Bounds on the spread of a 10σ hole in PbSe

PbSe has a bond of 2.43 Å, with z pointing from Pb to Se. Ĥ is the Coulomb Hamiltonian of 10 electrons (46 more are frozen) in 8 orbitals: 10σ² 11σ² 12σ² 6π⁴ of Hartree–Fock (RHF) in def2-TZVP (whose core potential replaces a further 60 electrons, not counted in the labels), and the span of their 3 most occupied MP2 natural virtuals. Its rounded integrals define a finite-basis problem, not the continuum one. Energies are in eV, with totals counted from E(RHF) = −2591.734 Eh. The Fock levels are 10σ −22.61, 11σ −15.94, 12σ −9.09, 6π −8.62, 7π 2.81 and 13σ 7.12. Percentages are uncertified weights of vectors in excitations i → a of the RHF determinant (only the largest are listed).

ψ is the lowest of 328 ¹A₁ states (in C₂v). An electron is suddenly removed from 10σ. Bound the probability F(t) that the ion is left less than t above ψ, from k Lanczos steps on the normalized hole state. Their diagonal and off-diagonal elements a_k and b_k are fixed by its first 2k energy moments (ψ comes from an untimed, verified diagonalization). Bounds are rounded outwards. Widths are taken from the printed bounds; other table entries, intermediate steps and diagnostics use unrounded values.

The 10σ spin orbital has occupation 0.9983, and its hole spreads over 616 ²A₁ states with mean a₁ = 22.864, against Koopmans' 22.61. The variance, b₁² = 4.600², is 28% 10σ 6π → 7π, 22% 11σ 6π → 7π and 16% 10σ 12σ → 13σ. By Cantelli, F(15) ≤ 4.600²/(4.600² + 7.864²) ≈ 0.255 and F(39) ≥ 16.136²/(4.600² + 16.136²) ≈ 0.924.

With a₂ = 31.239 and b₂ = 9.412, the orthonormal polynomials at t = 27 are p₁ = 4.136/4.600 = 0.8991 and p₂ = (−4.239×0.8991 − 4.600)/9.412 = −0.8937. So a line at 27 can hold at most 1/(1 + 0.8991² + 0.8937²) ≈ 0.384. It does so when the Lanczos matrix is extended to 3×3 with the diagonal element 27 − 9.412×0.8991/(−0.8937) ≈ 36.5, which gives the rounded weights 0.5983 at 19.6, 0.3836 at 27 and 0.0181 at 44. By the Chebyshev–Markov–Stieltjes inequalities, its weight below t, without and with that line, encloses the true one: F(27) is in [0.598, 0.982]. No gap is needed.

The chain goes on with (a, b) = (35.5, 13.8), (40.7, 17.7), …, and 32 steps take 5 ms. The table bounds F(t), and its last row the most that any cell of a fine partition of the energy axis can hold:
t | k = 1 | k = 2 | k = 4 | k = 8 | k = 16 | k = 32
15 | [0, 0.255] | [0, 0.101] | [0, 0.053] | [0, 0.032] | [0.003, 0.010] | [0.005, 0.006]
19 | [0, 0.587] | [0, 0.484] | [0, 0.461] | [0.004, 0.403] | [0.059, 0.316] | [0.151, 0.250]
21 | [0, 0.860] | [0, 0.858] | [0.042, 0.768] | [0.100, 0.686] | [0.216, 0.501] | [0.277, 0.368]
23 | [0, 1] | [0.151, 0.942] | [0.227, 0.910] | [0.302, 0.874] | [0.386, 0.828] | [0.548, 0.759]
25 | [0.177, 1] | [0.424, 0.966] | [0.467, 0.952] | [0.557, 0.925] | [0.687, 0.891] | [0.741, 0.868]
27 | [0.446, 1] | [0.598, 0.982] | [0.652, 0.969] | [0.734, 0.945] | [0.808, 0.914] | [0.850, 0.896]
31 | [0.757, 1] | [0.772, 1] | [0.833, 0.990] | [0.862, 0.980] | [0.886, 0.965] | [0.898, 0.954]
39 | [0.924, 1] | [0.947, 1] | [0.959, 1] | [0.971, 0.998] | [0.980, 0.995] | [0.986, 0.991]
any one line | ≤ 1 | ≤ 0.90 | ≤ 0.75 | ≤ 0.61 | ≤ 0.50 | ≤ 0.40

Diagonalization (uncertified) finds the main lines 0.11 at 18.01 (56% 6π² → 13σ), 0.065 at 19.14 (58% 12σ 6π² → 7π²), 0.079 at 20.18 (45% 12σ 6π² → 7π²) and 0.35 at 22.25 (34% 10σ hole). The widest interval left, at t = 23, is 0.75 eV from the line at 22.25. At k = 32, the moments prove that no state of the ion holds half of the 10σ hole, so the orbital picture fails for it.

For each hole, the same bounds on F at a window's two ends bound the weight in it:
hole | occupation | a₁ | b₁ | k | heaviest Ritz line | window | weight in it
10σ | 0.998 | 22.86 | 4.60 | 32 | 0.368 at 22.18 | 20 to 24 | [0.347, 0.605]
11σ | 0.994 | 16.01 | 3.69 | 32 | 0.580 at 14.84 | 13 to 17 | [0.812, 0.814]
12σ | 0.982 | 9.57 | 3.65 | 32 | 0.953 at 8.86 | 7 to 11 | [0.953, 0.954]
6π | 0.974 | 9.24 | 3.43 | 32 | 0.932 at 8.42 | 6 to 10 | [0.932, 0.933]